The third electron miniband of a GaAs/AlGaAs superlattice with ten layers in 49.5 nm

At zero in-plane momentum, an electron's envelope u(z) has H = −(d/dz) p (d/dz) + V, with p = (38.1/m) meV nm² for a relative mass m. These model layers repeat without end:

layer | material | d (nm) | V (meV) | m
1 | Al0.4Ga0.6As | 2.5 | 330 | 0.1
2 | GaAs | 8 | 0 | 0.067
3 | Al0.3Ga0.7As | 1.5 | 250 | 0.092
4 | GaAs | 7 | 0 | 0.067
5 | Al0.3Ga0.7As | 2.5 | 250 | 0.092
6 | GaAs | 6 | 0 | 0.067
7 | Al0.3Ga0.7As | 2.5 | 250 | 0.092
8 | GaAs | 10 | 0 | 0.067
9 | Al0.2Ga0.8As | 2.5 | 165 | 0.084
10 | GaAs | 7 | 0 | 0.067

Enclose miniband 3 for all Bloch vectors, in meV.

All bounds are rounded outwards (lower ones down, upper ones up). Widths, gaps and percentages come from the printed bounds.

A free (Neumann) cut lets u jump, so it can only lower the levels. A hard (Dirichlet) one forces u = 0, and can only raise them. Neither leaves any dependence on the Bloch vector. Cutting all ten interfaces leaves boxes with levels V + p(jπ/d)², from j = 0 if free and j = 1 if hard. Here p ≈ 381, 568.7, 414.13, 568.7, 414.13, 568.7, 414.13, 568.7, 453.6, 568.7 and pπ²/d² ≈ 602, 87.7, 1817, 115, 654, 156, 654, 56.1, 716, 115. Rounded outwards, the free levels start 0, 0, 0, 0 and the hard ones 57, 88, 115, 115.

Cutting through the middles of layers 1, 3, 5, 7 and 9 leaves five wells.

between layers | lowest free levels ≥ | lowest hard levels ≤
1 and 3 | 32.98, 141.79 | 53.67, 216.64
3 and 5 | 36.37, 158.06 | 65.87
5 and 7 | 49.04 | 75.58
7 and 9 | 23.24, 95.05 | 35.15, 141.37
9 and 1 | 38.35 | 60.66, 245.57

Sorted, these put miniband 3 in [36.37, 60.66] and miniband 4 above 38.35, which doesn't separate them.

Each level is certified by a count. A layer's solution with end values u and w gives ⟨H − E⟩ = a(u² + w²) − 2buw, where q = √(|E − V|/p), a = pq cot qd and b = pq/sin qd (hyperbolic if E < V). Adding these forms gives an exact Schur complement, a cyclic matrix in which neighbouring interfaces couple by −b (the last by +b if u is antiperiodic). So the levels below E number Σ ⌊qd/π⌋, over layers with E > V, plus that matrix's negative pivots (Wittrick–Williams).

By Floquet theory the bottom of miniband 3 is the third periodic level. At E = 48.21, with p and q unrounded in the later columns:

layer | E − V | q | qd | a | b
1 | −281.79 | 0.8600 | 2.150 | 336.6753 | 77.3840
2 | 48.21 | 0.2912 | 2.329 | −156.9133 | 228.1156
3 | −201.79 | 0.6980 | 1.047 | 370.3016 | 231.4214
4 | 48.21 | 0.2912 | 2.038 | −83.5610 | 185.4653
5 | −201.79 | 0.6980 | 1.745 | 307.2655 | 104.1380
6 | 48.21 | 0.2912 | 1.747 | −29.4818 | 168.1788
7 | −201.79 | 0.6980 | 1.745 | 307.2655 | 104.1380
8 | 48.21 | 0.2912 | 2.912 | −707.4253 | 726.5435
9 | −116.79 | 0.5074 | 1.269 | 269.6907 | 140.5718
10 | 48.21 | 0.2912 | 2.038 | −83.5610 | 185.4653

From the interface before layer 1, the diagonal is 253.1143, 179.7620, 213.3883, 286.7406, 223.7045, 277.7837, 277.7837, −400.1598, −437.7346, 186.1297 and the corner entry −185.4653. These rounded entries have pivots 253, 156, −120, 733, 177, 216, 147, −474, 676, 0.013, of the same signs as the exact ones, so the count is 0 + 2 = 2 and the bottom is above 48.21.

The top of miniband 3 is the third antiperiodic level. At E = 49.06:

layer | E − V | q | qd | a | b
1 | −280.94 | 0.8587 | 2.147 | 336.227 | 77.525
2 | 49.06 | 0.2937 | 2.350 | −164.901 | 234.714
3 | −200.94 | 0.6966 | 1.045 | 369.930 | 231.588
4 | 49.06 | 0.2937 | 2.056 | −88.078 | 188.828
5 | −200.94 | 0.6966 | 1.741 | 306.756 | 104.326
6 | 49.06 | 0.2937 | 1.762 | −32.390 | 170.139
7 | −200.94 | 0.6966 | 1.741 | 306.756 | 104.326
8 | 49.06 | 0.2937 | 2.937 | −805.921 | 823.047
9 | −115.94 | 0.5056 | 1.264 | 269.105 | 140.821
10 | 49.06 | 0.2937 | 2.056 | −88.078 | 188.828

From the interface before layer 1, the diagonal is 248.149, 171.326, 205.029, 281.852, 218.678, 274.366, 274.366, −499.165, −536.816, 181.027 and the corner entry 188.828. These rounded entries have pivots 248, 147, −169, 598, 159, 206, 134, −581, 630, −0.14, of the same signs as the exact ones, so the count is 0 + 3 = 3 and the top is below 49.06.

Bisecting on the same count gives the levels for each choice of cut:

cut at | bottom ≥ | top ≤ | excess over the last row's width | time
every interface | 0 | 115 | 1.4×10⁴% | –
every barrier | 36.37 | 60.66 | 2778% | 0.8 s
middle of layer 1 only | 46.43 | 51.54 | 505% | 0.2 s on average
middle of layer 2 only | 42.52 | 49.09 | 678% | –
middle of layer 3 only | 39.0 | 52.6 | 1511% | –
middle of layer 4 only | 46.03 | 49.82 | 349% | –
middle of layer 5 only | 48.13 | 49.23 | 30% | –
middle of layer 6 only | 48.175 | 49.054 | 4.1% | –
middle of layer 7 only | 48.19 | 49.31 | 33% | –
middle of layer 8 only | 36.4 | 52.9 | 1855% | –
middle of layer 9 only | 41.0 | 52.1 | 1215% | –
middle of layer 10 only | 45.84 | 52.66 | 708% | –
no cut | 48.210 | 49.054 | – | 0.1 s

The free cut in layer 3 loses about 9.2 at the bottom. Adding γu² just after it and subtracting γu² just before it changes nothing in the uncut crystal, but makes the bound 46.809 at γ = 230, 48.210 at γ = 460 and 47.881 at γ = 910 meV nm. These γ are chosen from the uncut crystal's edge state, as about half, once and twice its p(du/dz)/u ≈ 457 there.

With no cut, the bottom is also at most 48.211 and the top at least 49.053, so the width lies in [0.842, 0.844]. Miniband 2 ends in [36.411, 36.412], so the gap below lies in [11.798, 11.800]. Miniband 4 starts in [52.891, 52.892], so the gap above lies in [3.837, 3.839].